Lowest level of a decomino with repulsive walls

· · · A ·
· B C D E
F G H · ·
I J · · ·

In the union of these 10 unit squares, a particle has the energy ∫|∇ψ|² + ∮αψ², so that ∂ψ/∂n + αψ = 0 on the boundary. Here α = 3 on every wall. Bound the lowest eigenvalue λ, in the continuum. How does λ respond to a change of one wall?

Bounds are rounded outwards (lower ones down, upper ones up). Gaps come from the printed bounds.

A constant ψ gives λ ≤ (3×18)/10 = 27/5. Along a straight run of squares, the energy per unit probability is at least the lowest level of an interval with the same length and end coefficients.

direction | runs | length | α at the ends | level ≥
along x | A | 1 | 3, 3 | 3.906
along x | BCDE | 4 | 3, 3 | 0.455
along x | FGH | 3 | 3, 3 | 0.741
along x | IJ | 2 | 3, 3 | 1.421
along y | AD, CH, FI | 2 | 3, 3 | 1.421
along y | BGJ | 3 | 3, 3 | 0.741
along y | E | 1 | 3, 3 | 3.906

No square's two runs are cheaper than B's, so slicing gives λ ≥ 1.196.

From above, try a piecewise bilinear ψ with these corner values:

 ·  ·  ·  0  0  ·
 ·  2  6  3  1  0
 2  9 18  6  0  0
 6 18  9  2  ·  ·
 2  6  2  ·  ·  ·

Summed over A to J, ∫|∇ψ|² = (34 + 820 + 756 + 118 + 4 + 820 + 324 + 820 + 832 + 820)/6 = 2674/3 and ∫ψ² = (52 + 3160 + 2808 + 280 + 4 + 3160 + 6642 + 3160 + 2704 + 3160)/36 = 12565/18. The integral of ψ² is 278 where α = 3. So λ ≤ 31056/12565 ≤ 2.472.

Hersch's method gives each shared edge its own number p, and adds p∫ψ² over that edge to the energy on one side and −p∫ψ² on the other, which changes nothing in total. Each square then separates into intervals with these Robin coefficients at their ends (α at walls), and λ is at least the lowest square's level. The table gives each interval's two coefficients and its ground state, with rounded constants and coordinates measured within the square, and adds up the exact levels, each rounded down.

square | x ends: ground state | y ends: ground state | level ≥
A | (3, 3): sin(1.98x + 0.58) | (−1.43, 3): sinh(1.36(1−y) + 0.49) | 3.906 − 1.853 = 2.053
B | (3, 0.1): sin(1.25x + 0.40) | (−0.53, 3): sin(0.690(1−y) + 0.23) | 1.573 + 0.475 = 2.048
C | (−0.1, 1.03): cos(0.790x + 0.13) | (0, 3): cos(1.19y) | 0.624 + 1.421 = 2.045
D | (−1.03, 1.43): sinh(0.976(1−x) + 0.83) | (3, 1.43): sin(1.74y + 0.52) | −0.954 + 3.012 = 2.058
E | (−1.43, 3): sinh(1.36(1−x) + 0.49) | (3, 3): sin(1.98y + 0.58) | −1.853 + 3.906 = 2.053
F | (3, −0.63): sin(0.516x + 0.17) | (0.24, 3): sin(1.33(1−y) + 0.42) | 0.266 + 1.772 = 2.038
G | (0.63, 0.45): cos(0.992x − 0.57) | (0.63, 0.53): cos(1.03y − 0.55) | 0.983 + 1.054 = 2.037
H | (−0.45, 3): sin(0.797(1−x) + 0.26) | (3, 0): cos(1.19(1−y)) | 0.635 + 1.421 = 2.056
I | (3, −0.24): sin(1.01x + 0.33) | (3, −0.24): sin(1.01y + 0.33) | 1.025 + 1.025 = 2.050
J | (0.24, 3): sin(1.33(1−x) + 0.42) | (3, −0.63): sin(0.516y + 0.17) | 1.772 + 0.266 = 2.038

Hence λ ≥ 2.037, set by G. Subdividing tightens this. Each row below uses the optimal p on its grid for the lower bound, and Rayleigh–Ritz with piecewise biquadratic functions for the upper one. Graded parts grow as 1:3:5:… from both ends.

parts per side | numbers p | functions | lower | upper | gap/upper | time
1 | 11 | 59 | 2.044 | 2.138 | 4.4% | 5 ms
2 equal | 62 | 197 | 2.100 | 2.133 | 1.5% | 10 ms
4 graded | 284 | 713 | 2.120 | 2.131 | 0.52% | 20 ms
8 graded | 1208 | 2705 | 2.1276 | 2.1304 | 0.13% | 0.1 s
16 graded | 4976 | 10529 | 2.12966 | 2.13037 | 0.033% | 0.4 s

With a single wall changed, the same two methods give these enclosures of λ, for seven of the 14 walls.

wall | α | lower | upper
right of H | 3 → 0 | 1.917 | 1.920
bottom of DE | 3 → 0 | 1.918 | 1.921
top of A | 3 → 0 | 2.125 | 2.128
left of A | 3 → 0 | 2.106 | 2.108
top of E | 3 → 0 | 2.120 | 2.123
right of J | 3 → 0 | 1.882 | 1.884
left of FI | 3 → 0 | 1.661 | 1.662